Boundary terms in a cluster bound for the two-orbital Kanamori model on the chain at n = 13/8

Spin-½ electrons move on an infinite one-dimensional lattice. Each site i also has a second orbital, labelled i′. The bonds are j–(j+1). Each site has two bonds.

  H = Σ_bonds [−t T_ij − t′ T_i′j′] + Σ_sites [U d_i + U₂ d_i′ + U′ n_i n_i′ − J_H(2 S_i·S_i′ + (1/2) n_i n_i′ − P_ii′)],

with T_ij = Σ_σ (c†_iσ c_jσ + h.c.), n_i = n_i↑ + n_i↓, d_i = n_i↑ n_i↓, S_i the spin at i and P_ij = c†_i↑ c†_i↓ c_j↓ c_j↑ + h.c. Here t = 1, t′ = 0.5, U = 4, U₂ = 4, U′ = 2 and J_H = 1. There are n = 13/8 electrons per site, and e is the ground-state energy per site.

Take 3 consecutive sites, numbered 1 to 3. Which equalities between the means of equivalent operators raise its lower bound on e most, starting from equal weights?

Bounds are rounded outwards (lower ones down, upper ones up). Gaps and percentages come from the printed numbers.

Averaging a ground state over the lattice's symmetries keeps its energy and gives equivalent terms equal means. So if a cluster operator h has the same total coefficient, for each type of term, as one cell of H − μ Σ (n_i + n_i′), then e − 1.625μ = ⟨h⟩, which is at least the lowest level λ of h over all sectors of particle number and Sᶻ. Each bound has its own best μ, and a cluster's means refer to a mixture of the lowest states of h with the right density. The cluster has the bonds 12 23. Equal weights give
  h = −0.5(T_12 + T_23) − 0.25(T_1′2′ + T_2′3′) + (4/3)(d_1 + d_1′ + d_2 + d_2′ + d_3 + d_3′) + 0.5(n_1 n_1′ + n_2 n_2′ + n_3 n_3′) − (2/3)(S_1·S_1′ + S_2·S_2′ + S_3·S_3′) + (1/3)(P_11′ + P_22′ + P_33′) − μ[(1/3)(n_1 + n_1′ + n_2 + n_2′ + n_3 + n_3′)],
and e ≥ −0.5338 at μ ≈ 1.65. The largest sector has 400 states. Some of the means that should agree are (uncertified)
  d_1 0.024, d_2 0.093;
  d_1′ 0.041, d_2′ 0.060;
  n_1 n_1′ 0.571, n_2 n_2′ 0.696;
  S_1·S_1′ 0.092, S_2·S_2′ 0.073;
  n_1 0.611, n_2 0.783;
  n_1′ 0.970, n_2′ 0.930.

Upper bounds come from trial states. Uncorrelated sites, filled at random so as to minimize just the on-site terms, have energy 0.625. A Hartree–Fock state in a tripled cell (local spins up to 0.46 per orbital, a net spin of 0.11 per site, orbital occupations that differ by up to 0.25 on equivalent sites) gives e ≤ −0.0572. Matrix-product states of bond dimension 16, 40 and 100 give e ≤ −0.1818, −0.2301 and −0.2471. A gap is the distance from a lower bound to −0.2471, relative to the energy 0.625 + 0.2471 = 0.8721 gained over the uncorrelated sites.

If operators F and G are equivalent in the lattice, a multiple of F − G may be added to h, and the best one forces ⟨F⟩ = ⟨G⟩. Below, operators are averaged over the permutations generated by (1 3). We write X_ij = Σ_σ (c†_iσ c_jσ + h.c.) n_i,−σ and S_ij = ½ c†_i σ c_j + h.c. (σ being the Pauli matrices). For the five types of operator whose means disagree most, among simple ones on up to three orbitals, imposing just the most violated relation gives
  X_21 − X_12, with mean 0.225: e ≥ −0.5060;
  n_1′ n_2 − n_1 n_2′, with mean 0.192: e ≥ −0.5220;
  n_2 − n_1, with mean 0.172: e ≥ −0.5207;
  n_2 T_1′2′ − n_1 T_1′2′, with mean 0.168: e ≥ −0.5246;
  n_1′ n_2 n_2′ − n_1 n_1′ n_2′, with mean 0.129: e ≥ −0.5244.
Each step below makes such trials and keeps the best, reoptimizing all coefficients.
step | F | G | ⟨F⟩, ⟨G⟩ before | both after | lower bound | its rise as a share of the starting gap
1 | X_21 | X_12 | 0.446, 0.221 | 0.409 | −0.5060 | 10%
2 | d_2′ T_12 | d_1′ T_12 | 0.065, 0.031 | 0.044 | −0.5009 | 1.8%
3 | S_1·S_1′ | S_2·S_2′ | 0.096, 0.073 | 0.087 | −0.4979 | 1.0%
4 | X_1′2′ | X_2′1′ | 0.354, 0.311 | 0.307 | −0.4953 | 0.9%
5 | n_1 S_1′·S_2 | n_2 S_1·S_2′ | −0.070, −0.094 | −0.076 | −0.4916 | 1.3%
6 | n_1′ d_2 | n_2′ d_1 | 0.068, 0.052 | 0.059 | −0.4846 | 2.4%
7 | n_1 n_2 n_2′ | n_1 n_1′ n_2 | 0.386, 0.341 | 0.353 | −0.4810 | 1.3%
8 | n_1′ S_1·S_2′ | n_2′ S_1′·S_2 | −0.073, −0.085 | −0.077 | −0.4789 | 0.7%
9 | n_2′ d_2 | n_1′ d_1 | 0.046, 0.034 | 0.038 | −0.4738 | 1.8%
10 | n_1′ T_12 | n_2′ T_12 | 1.027, 1.003 | 1.023 | −0.4724 | 0.5%
11 | n_2 S_1′·S_2′ | n_1 S_1′·S_2′ | −0.236, −0.247 | −0.241 | −0.4719 | 0.2%
12 | n_2 n_2′ | n_1 n_1′ | 0.632, 0.604 | 0.615 | −0.4696 | 0.8%
13 | d_2′ | d_1′ | 0.049, 0.038 | 0.042 | −0.4626 | 2.4%
14 | P_22′ | P_11′ | −0.009, −0.022 | −0.015 | −0.4613 | 0.5%
15 | S_2′·S_12 | S_1′·S_12 | 0.036, 0.026 | 0.033 | −0.4605 | 0.3%

At step 13 the largest mismatch, 0.033 between n_1 T_1′2′ and n_2 T_1′2′, would have gained 0.0009, against 0.0070 for the one kept. Steps 1, 2, 4, 5, 6, 7, 8, 9, 10, 11 and 15 bring in operators that h did not contain. Rounded to three decimals, the final certificate, at μ = 1.821, adds to h
  −0.293(X_21 − X_12) + 0.362(d_2′ T_12 − d_1′ T_12) + 0.88(S_1·S_1′ − S_2·S_2′) + 0.328(X_1′2′ − X_2′1′) + 0.366(n_1 S_1′·S_2 − n_2 S_1·S_2′) + 0.696(n_1′ d_2 − n_2′ d_1) + 0.029(n_1 n_2 n_2′ − n_1 n_1′ n_2) + 0.299(n_1′ S_1·S_2′ − n_2′ S_1′·S_2) + 1.332(n_2′ d_2 − n_1′ d_1) + 0.196(n_1′ T_12 − n_2′ T_12) + 0.268(n_2 S_1′·S_2′ − n_1 S_1′·S_2′) + 0.216(n_2 n_2′ − n_1 n_1′) + 1.418(d_2′ − d_1′) + 0.238(P_22′ − P_11′) + 0.149(S_2′·S_12 − S_1′·S_12).
With 0, 1, 2, … electrons the lowest levels are about 0.00, −1.31, −2.42, −3.02, −3.419, −3.420, −3.420, −3.22, −3.08, −2.87, −2.30, 0.43, 6.72. The proved minimum gives e ≥ −3.4199 + 1.821 × 1.625 ≥ −0.4608. A separate certificate, not shown, has less rounded coefficients, and its own minimum over all particle numbers gives −0.4605.

Optimizing the weights of H's terms imposes 7 relations and gives −0.4818. Whole families (on any orbitals, primed or not), with Y_ij = Σ_σ (c†_iσ c_jσ + h.c.)(n_i,−σ − n_j,−σ)² and R_kij = c†_k↑ c†_k↓ (c_i↓ c_j↑ + c_j↓ c_i↑) + h.c., add to that:
family | more relations | lower bound | share of that gap closed
+ X_ij | 6 | −0.4651 | 7.1%
+ n_i d_j | 6 | −0.4687 | 5.6%
+ S_k·S_ij | 6 | −0.4740 | 3.3%
+ n_k S_i·S_j | 6 | −0.4751 | 2.9%
+ d_k S_i·S_j | 6 | −0.4783 | 1.5%
+ d_k T_ij | 6 | −0.4810 | 0.3%
+ n_k n_i n_j | 2 | −0.4815 | 0.1%
+ d_i d_j | 2 | −0.4815 | 0.1%
+ n_k T_ij | 6 | −0.4815 | 0.1%
+ the families on up to two orbitals together | 21 | −0.4632 | 7.9%
+ the families on up to three orbitals together | 59 | −0.4574 | 10%
The first eight families' largest mismatches at the optimized weights are X_1′2′ 0.402 against X_2′1′ 0.326; n_1′ d_2′ 0.017 against n_2′ d_1′ 0.005; S_2·S_1′2′ 0.020 against S_1·S_1′2′ 0.001; n_1′ S_1·S_2′ −0.078 against n_2′ S_1′·S_2 −0.088; d_2′ S_1·S_2 −0.007 against d_1′ S_1·S_2 −0.009; d_1′ T_12 0.050 against d_2′ T_12 0.045; n_1 n_1′ n_2′ 0.521 against n_1′ n_2 n_2′ 0.516; d_1′ d_2 0.004 against d_1 d_2′ 0.003.
The families R_kij, S_i·S_j, P_ij, n_i n_j, T_ij and Y_ij, with 13 relations in all, gain next to nothing alone and have no row. The last row took 1 s from a warm start, and the 15 chosen relations reach 96% of its gain over their starting point.

The gap 0.2103 of the best bound splits among the terms of H by the difference of their uncertified means:
term | coefficient per site | mean in the bound | in the best trial state | part of the gap
d_i | 4 | 0.0559 | 0.0548 | −0.004
d_i′ | 4 | 0.0428 | 0.0253 | −0.070
n_i n_i′ | 1.5 | 0.6134 | 0.6277 | 0.021
S_i·S_i′ | −2 | 0.0855 | 0.1069 | −0.043
P_ii′ | 1 | −0.0140 | −0.0119 | 0.002
T_ij | −1 | 1.1508 | 0.9319 | 0.219
T_i′j′ | −0.5 | 0.8730 | 0.7034 | 0.085

Result: −0.4574 ≤ e ≤ −0.2471, a gap of 24%. The lower bound comes from adding the families on up to three orbitals together, by a separate certificate that is not shown. The best mean-field energy found, −0.0572, is too high by 0.1899 to 0.4002.